The one-dimensional exponential model of H₅²⁺

Three electrons on a continuous line repel by w(r) = exp(−r/2), in atomic units. Fixed nuclei of charges 1, 1, 1, 1 and 1 at x = −3, −1.5, 0, 1.5 and 3 attract each with v(x) = −exp(−|x + 3|/2) − exp(−|x + 1.5|/2) − exp(−|x|/2) − exp(−|x − 1.5|/2) − exp(−|x − 3|/2). E is the lowest quartet, and E′ the second quartet. Nuclear repulsion is not included.

Bounds, including those on v, orbital energies and Onsager's cost, are rounded outwards (lower ones down, upper ones up). Gaps and the percentage recovered come from the printed numbers.

Cutting the line at ±12 with Neumann conditions can only lower E, and v ≥ −0.021 outside. With one, two or three electrons out there, their repulsion dropped and the rest bounded as below, the energy is at least −3.587 − 0.021 = −3.608, −2.103 − 2 × 0.021 = −2.145 or −3 × 0.021 = −0.063. So a lower bound for |x| < 12 holds on the whole line, up to −3.608.

At the nuclei, v(0) = −exp(−1.5) − exp(−0.75) − 1 − exp(−0.75) − exp(−1.5) = −2.391, v(1.5) = −exp(−2.25) − exp(−1.5) − exp(−0.75) − 1 − exp(−0.75) = −2.273 and v(3) = −exp(−3) − exp(−2.25) − exp(−1.5) − exp(−0.75) − 1 = −1.851. Inside the cuts, orbitals 1 to 5 have energies of at least −2.103, −1.758, −1.390, −1.010, −0.653. Dropping w gives E ≥ −2.103 − 1.758 − 1.390 = −5.251.

Onsager: w is positive definite, so the three electrons with countercharges 0.5, 0.5, 0.6, 0.5 and 0.5 at −3, −1.5, 0, 1.5 and 3 have energy ≥ 0, self-terms included. In place of their repulsion, v becomes −0.5 exp(−|x + 3|/2) − 0.5 exp(−|x + 1.5|/2) − 0.4 exp(−|x|/2) − 0.5 exp(−|x − 1.5|/2) − 0.5 exp(−|x − 3|/2), at a cost of ½(3 + 0.5² + 0.5² + 0.6² + 0.5² + 0.5²)w(0) + 1.1w(1.5) + 0.85w(3) + 0.5w(4.5) + 0.25w(6) ≤ 2.955. The new levels inside the cuts give E ≥ −0.955 − 0.730 − 0.471 − 2.955 = −5.111, recovering 18% of w's effect (about 0.781).

A preliminary trial state gives E ≤ −4.46. Bazley's inequality w ≥ P[P(w + c)⁻¹P]⁻¹P − c holds for any projection P and shift c > 0. If P keeps the orbital products with energy under the cutoff −4.46 + 3c, all others stay at or above −4.46, and a finite matrix gives the bound. Projected singly, the pairs in the orbitals (1,2,3), even or odd under exchange, would trade means for harmonic means:
pair | number | ⟨w⟩ | 1/⟨1/(w + 0.1)⟩ − 0.1
(1,2) odd | 1 | 0.438 − 0.137 ≈ 0.301 | 0.245
(1,3) odd | 1 | 0.374 − 0.064 ≈ 0.310 | 0.254
(2,3) odd | 1 | 0.372 − 0.131 ≈ 0.241 | 0.152
First order is about −5.251 + 0.301 + 0.310 + 0.241 ≈ −4.399. The cutoff −4.16 keeps five quartets and gives −4.500. The best trial state's main configurations in the first eight orbitals have these uncertified weights.
orbitals | energy | in that matrix's lowest state | in the best trial state
(1,2,3) | −2.103 − 1.758 − 1.390 = −5.251 | 0.9273 | 0.9102
(1,3,4) | −2.103 − 1.390 − 1.010 = −4.503 | 0.0484 | 0.0581
(1,2,5) | −2.103 − 1.758 − 0.653 = −4.514 | 0.0243 | 0.0304
(3,4,5) | −1.390 − 1.010 − 0.653 = −3.053 | left out | 0.0005
all others | – | under 0.0005 | 0.0008

Rayleigh–Ritz with walls at ±12 gives upper bounds, and gaps are relative to w's effect, 0.781.
c | cutoff | Neumann states | lower | upper | gap | time
0.1 | −4.16 | 5 | −4.500 | −4.467 | 4.2% | 60 ms
0.3 | −3.56 | 16 | −4.4760 | −4.4672 | 1.1% | 60 ms
0.5 | −2.96 | 39 | −4.4722 | −4.4689 | 0.42% | 70 ms
1 | −1.46 | 176 | −4.47045 | −4.46984 | 0.078% | 0.10 s
2 | 1.54 | 874 | −4.470098 | −4.470002 | 0.012% | 0.57 s
So −4.470098 ≤ E ≤ −4.470002. The trial state has ⟨Σw⟩ ≈ 0.711 and largest natural occupations 1.000, 0.998, 0.997, 0.003, with 0.6405, 0.5348, 0.6494, 0.5348 and 0.6405 electrons nearest to x = −3, −1.5, 0, 1.5 and 3.

The same method encloses the other state.
state | bound without w (inside the cuts) | main orbitals and weight | lower | upper | minus E
second quartet | −4.871 | (1,2,4), 88% | −4.099544 | −4.099452 | [0.370458, 0.370646]

Moving the five nuclei gives:
spacings | nuclear repulsion | that plus E | E′ − E
0.5, 0.5, 0.5, 0.5 | 4w(0.5) + 3w(1) + 2w(1.5) + w(2) = 6.2474 | [0.51335, 0.51374] | [0.39483, 0.39550]
1, 1, 1, 1 | 4w(1) + 3w(2) + 2w(3) + w(4) = 4.1114 | [−1.00307, −1.00286] | [0.43266, 0.43323]
1.5, 1.5, 1.5, 1.5 | 4w(1.5) + 3w(3) + 2w(4.5) + w(6) = 2.8194422 | [−1.650656, −1.650559] | [0.370458, 0.370646]
2, 2, 2, 2 | 4w(2) + 3w(4) + 2w(6) + w(8) = 1.9954 | [−1.91283, −1.91254] | [0.28225, 0.28285]
3, 3, 3, 3 | 4w(3) + 3w(6) + 2w(9) + w(12) = 1.0666 | [−2.01759, −2.01751] | [0.16096, 0.16125]
The total falls at each step outwards.